11 + 8 unequal charges on the sphere S⁴ with the Yukawa repulsion exp(−2r)/r

19 classical particles lie on the unit sphere in ℝ⁵: 11 of kind A with charge q = 1 and 8 of kind B with charge q = 3. A pair at chord distance r has the energy qq′ times exp(−2r)/r. Enclose the lowest total energy E₀.

Bounds are rounded outwards (lower ones down, upper ones up). Unless stated otherwise, gaps come from the printed bounds.

Write exp(−2r)/r as f(t), with t = x·y = 1 − r²/2. The zonal polynomials of S⁴ are P₁ = t, P₂ = (5t² − 1)/4, P₃ = (7t³ − 3t)/4, P₄ = (21t⁴ − 14t² + 1)/8, … By the addition theorem, Σ_ij z_i z_j P_k(t_ij) ≥ 0 for any weights z.

First take z = q. Then any h = Σ c_k P_k ≤ f with c₁, c₂, … ≥ 0 gives E₀ ≥ [1225c₀ − 83h(1)]/2, as Σq = 35 and Σq² = 83. That is the Delsarte–Yudin problem for M = 1225/83 ≈ 14.759 equal particles. If their low multipoles vanished, a particle's partners would have Σ t^j = M⟨t^j⟩ − 1, with the uniform average ⟨t^j⟩, that is −1, 1.9518, −1, 0.2651, … The best h of degree m touches f at the nodes t of their Gauss or Radau rule, with weights w, and proves 41.5 Σ w f. The table uses the unrounded t and w.
m | t (w) | f(t) | lower bound
1 | −0.073 (13.76) | 0.03648 | 20.82
2 | −1 (1.89), 0.075 (11.87) | 0.009158, 0.04838 | 24.55
3 | −0.629 (4.21), 0.173 (9.55) | 0.01498, 0.05934 | 26.134

A single h touches f at the same t for all pairs, whatever their charges. Instead give pairs of the kinds a and b their own h_ab = c_ab + Σ G_k[a, b] P_k ≤ f. If the matrices G_k are positive semidefinite, each multipole term T_k = ½ Σ_ij q_i q_j G_k[a_i, a_j] P_k(t_ij) is nonnegative, and E is a constant plus Σ_pairs qq′(f − h_ab) + Σ T_k. A certificate of degree 3, checked in interval arithmetic, is
h_AA = 0.067604 + 0.14219 P₁ + 0.13262 P₂ + 0.08477 P₃
h_AB = 0.064331 + 0.11843 P₁ + 0.09597 P₂ + 0.04348 P₃
h_BB = 0.059107 + 0.09865 P₁ + 0.06945 P₂ + 0.02231 P₃
The G_k pass an exact positivity test, with determinants 1.4×10⁻⁶, 2.2×10⁻⁷, 7.1×10⁻⁷. The constant is qq′c_ab for each pair, less ½q² Σ_k G_k[a, a] for each particle:
E₀ ≥ 55 × 0.067604 + 264 × 0.064331 + 252 × 0.059107 − 5.5 × 0.35958 − 36 × 0.19041 = 26.764118.

Semidefinite programs give the best certificates. The middle columns are the dual optimum's nearest shell with at least 0.05 partners, as t (partners), and are uncertified.
degree | A around A | A around B | B around B | lower bound | seconds
1 | 0.007 (10) | −0.051 (11) | −0.112 (7) | 20.90 | 0.08
2 | 0.206 (9.19) | 0.11 (8.91) | 0.005 (6.4) | 24.76 | 0.1
3 | 0.428 (4.5) | 0.236 (7.75) | 0.046 (5.33) | 26.765 | 0.2
4 | 0.416 (5.61) | 0.243 (6.74) | 0.052 (5.79) | 26.800 | 0.2
7 | 0.416 (5.61) | 0.243 (6.74) | 0.052 (5.79) | 26.800 | 0.3
14 | 0.416 (5.61) | 0.243 (6.74) | 0.052 (5.79) | 26.800 | 0.6

The best of 800 numerical descents has its nearest pairs in these ranges (up to four in a row).
pairs | t (partners) | energy of all such pairs
A around A | 0.53 to 0.38 (3.82), 0.16 (0.18), 0.02 to 0.01 (0.55), −0.07 (0.36) | 3.2403
A around B | 0.36 to 0.1 (7.25), −0.37 to −0.5 (2.13), −0.63 (0.5), −0.7 to −0.79 (1.13) | 14.1632
B around B | 0.14 to −0.05 (5.5), −0.65 (0.5), −0.74 to −0.79 (1) | 9.6249
So 26.800 ≤ E₀ ≤ 27.029. Relative to the correlation energy (the 24.74 saved over random positions), the gap is 3.6% with a single h of degree 3, and with matrices 25% at degree 1, 9.2% at 2, 1.1% at 3, 0.93% at 4, 0.93% at 7 and 0.93% at 14.

From unrounded values, the last gap comes from f − h on AB pairs (40%), f − h on AA pairs (22%), T₄ (17%), f − h on BB pairs (11%) and other terms, each no larger (10% in all). In the degree-14 certificate, the top eigenvectors of G₁, G₂, …, times the charges, weight a B 2.47, 2.1, 1.45, 0.29 times as much as an A, against the charge ratio 3.